Completing the square for a quadratic-plus-cubic potential on the line

(a) A particle on the line has H = −d²/dx² + V with V = |x|³/4 + x²/4 (ħ²/2m = 1). E₀ is its lowest energy among odd states. Bound E₀ from below by factorizing H, and from above by a trial state.
(b) As in (a), with V = |x|³ + x²/4.
(c) As in (a), with V = 4|x|³ + x²/4.

Bounds are rounded outwards (lower ones down, upper ones up). Gaps, and the percentages by which bounds miss, come from the rounded numbers as printed.

(a) Writing ψ = xf(|x|) makes f a radial function in 3 dimensions, with ∇²f = f″ + 2f′/x and weight x². Below, x stands for |x|.

For real W(x), integrating ‖f′ + Wf‖² by parts gives H = A†A + U, with A = d/dx + W and U = V + div W − W², where div W = W′ + 2W/x (it is enough to treat f that vanish near x = 0). As A†A ≥ 0, E₀ ≥ inf U, and a number lies under U if the difference can be written with no negative term.

With W = ax, U = x³/4 + (1/4 − a²)x² + 3a, and inf U is largest near a = 0.863. For W = 5x/6,
  div W = 5/2 and W² = 25x²/36
  U = x³/4 − 4x²/9 + 5/2
  U − 571/250 = x³/4 − 4x²/9 + 27/125 = (x − 6/5)²(x/4 + 3/20) + x²/180 ≥ 0
so E₀ ≥ 571/250 = 2.284.

Upper bound. The mean energy of any trial state is at least E₀. The state f = e^(−a²x²/2) has ⟨xⁿ⁺²⟩/⟨xⁿ⟩ = (n + 3)/(2a²) and ⟨x⟩ = 2/(√π·a), and kinetic energy 3a²/2. So ⟨H⟩ = 3a²/2 + 1/(√π·a³) + 3/(8a²), which has a minimum near a = 0.957, and a = 19/20 gives E₀ ≤ 1083/800 + 8000/(6859√π) + 150/361 < 2.4274.

So 2.2840 ≤ E₀ ≤ 2.4274, a gap of 5.9% of the height above the bottom of the well. Numerically (uncertified) E₀ ≈ 2.42306. On the same scale the lower bound misses it by 5.7%, and the upper by 0.18%. In the numerical state, ⟨A†A⟩ makes up 10% of E₀ − 571/250 and ⟨U − 571/250⟩ the other 90%.

(b) With W = ax, U = x³ + (1/4 − a²)x² + 3a, and inf U is largest near a = 1.35. For W = 4x/3,
  div W = 4 and W² = 16x²/9
  U = x³ − 55x²/36 + 4
  U − 52/15 = x³ − 55x²/36 + 8/15 = (x − 1)²(x + 1/3) + (5/36)(x − 6/5)² ≥ 0
so E₀ ≥ 52/15 > 3.466.

With W = kx + b + a/x, U = x³ + (1/4 − k²)x² − 2bkx − 2ak − b² + 3k + (2b − 2ab)/x + (a − a²)/x², and inf U is largest near a = 0.0867, b = −0.294 and k = 1.59. For W = 3x/2 − 1/5 + 1/(20x),
  div W = 9/2 − 2/(5x) + 1/(20x²) and W² = 9x²/4 − 3x/5 + 19/100 − 1/(50x) + 1/(400x²)
  U = x³ − 2x² + 3x/5 + 431/100 − 19/(50x) + 19/(400x²)
  x²(U − 89/25) = x⁵ − 2x⁴ + 3x³/5 + 3x²/4 − 19x/50 + 19/400 = (x − 1/4)²[x(x − 1)² + (1/2)(x − 97/80)² + 31/12800] + 13x/6400 + 9/6400 ≥ 0
so E₀ ≥ 89/25 = 3.56.

Upper bound. The state f = e^(−a²x²/2) has ⟨xⁿ⁺²⟩/⟨xⁿ⟩ = (n + 3)/(2a²) and ⟨x⟩ = 2/(√π·a), and kinetic energy 3a²/2. So ⟨H⟩ = 3a²/2 + 4/(√π·a³) + 3/(8a²), which has a minimum near a = 1.21, and a = 6/5 gives E₀ ≤ 54/25 + 125/(54√π) + 25/96 < 3.727.

So 3.560 ≤ E₀ ≤ 3.727, a gap of 4.5% of the height above the bottom of the well. Numerically (uncertified) E₀ ≈ 3.7166. On the same scale the lower bounds 3.466 and 3.560 miss it by 6.7% and 4.2%, and the upper by 0.28%. In the numerical state, and for the last W, ⟨A†A⟩ makes up 7% of E₀ − 89/25 and ⟨U − 89/25⟩ the other 93%.

(c) With W = ax, U = 4x³ + (1/4 − a²)x² + 3a, and inf U is largest near a = 2.27. For W = 7x/3,
  div W = 7 and W² = 49x²/9
  U = 4x³ − 187x²/36 + 7
  U − 17/3 = 4x³ − 187x²/36 + 4/3 = 4x(x − 5/6)² + (53/36)(x − 50/53)² + 11/477 ≥ 0
so E₀ ≥ 17/3 > 5.666.

With W = kx + b + a/x, U = 4x³ + (1/4 − k²)x² − 2bkx − 2ak − b² + 3k + (2b − 2ab)/x + (a − a²)/x², and inf U is largest near a = 0.0949, b = −0.417 and k = 2.69. For W = 11x/4 − 5/12 + 1/(12x),
  div W = 33/4 − 5/(6x) + 1/(12x²) and W² = 121x²/16 − 55x/24 + 91/144 − 5/(72x) + 1/(144x²)
  U = 4x³ − 117x²/16 + 55x/24 + 1097/144 − 55/(72x) + 11/(144x²)
  x²(U − 47/8) = 4x⁵ − 117x⁴/16 + 55x³/24 + 251x²/144 − 55x/72 + 11/144 = (x − 1/5)²[(x − 1)²(4x + 23/80) + 2(x − 9/10)² + 13x/600 + 1/450] + x²/2000 + 23x/3750 ≥ 0
so E₀ ≥ 47/8 = 5.875.

Upper bound. The state f = e^(−a²x²/2) has ⟨xⁿ⁺²⟩/⟨xⁿ⟩ = (n + 3)/(2a²) and ⟨x⟩ = 2/(√π·a), and kinetic energy 3a²/2. So ⟨H⟩ = 3a²/2 + 16/(√π·a³) + 3/(8a²), which has a minimum near a = 1.57, and a = 8/5 gives E₀ ≤ 96/25 + 125/(32√π) + 75/512 < 6.191.

So 5.875 ≤ E₀ ≤ 6.191, a gap of 5.1% of the height above the bottom of the well. Numerically (uncertified) E₀ ≈ 6.1632. On the same scale the lower bounds 5.666 and 5.875 miss it by 8.1% and 4.7%, and the upper by 0.45%. In the numerical state, and for the last W, ⟨A†A⟩ makes up 4% of E₀ − 47/8 and ⟨U − 47/8⟩ the other 96%.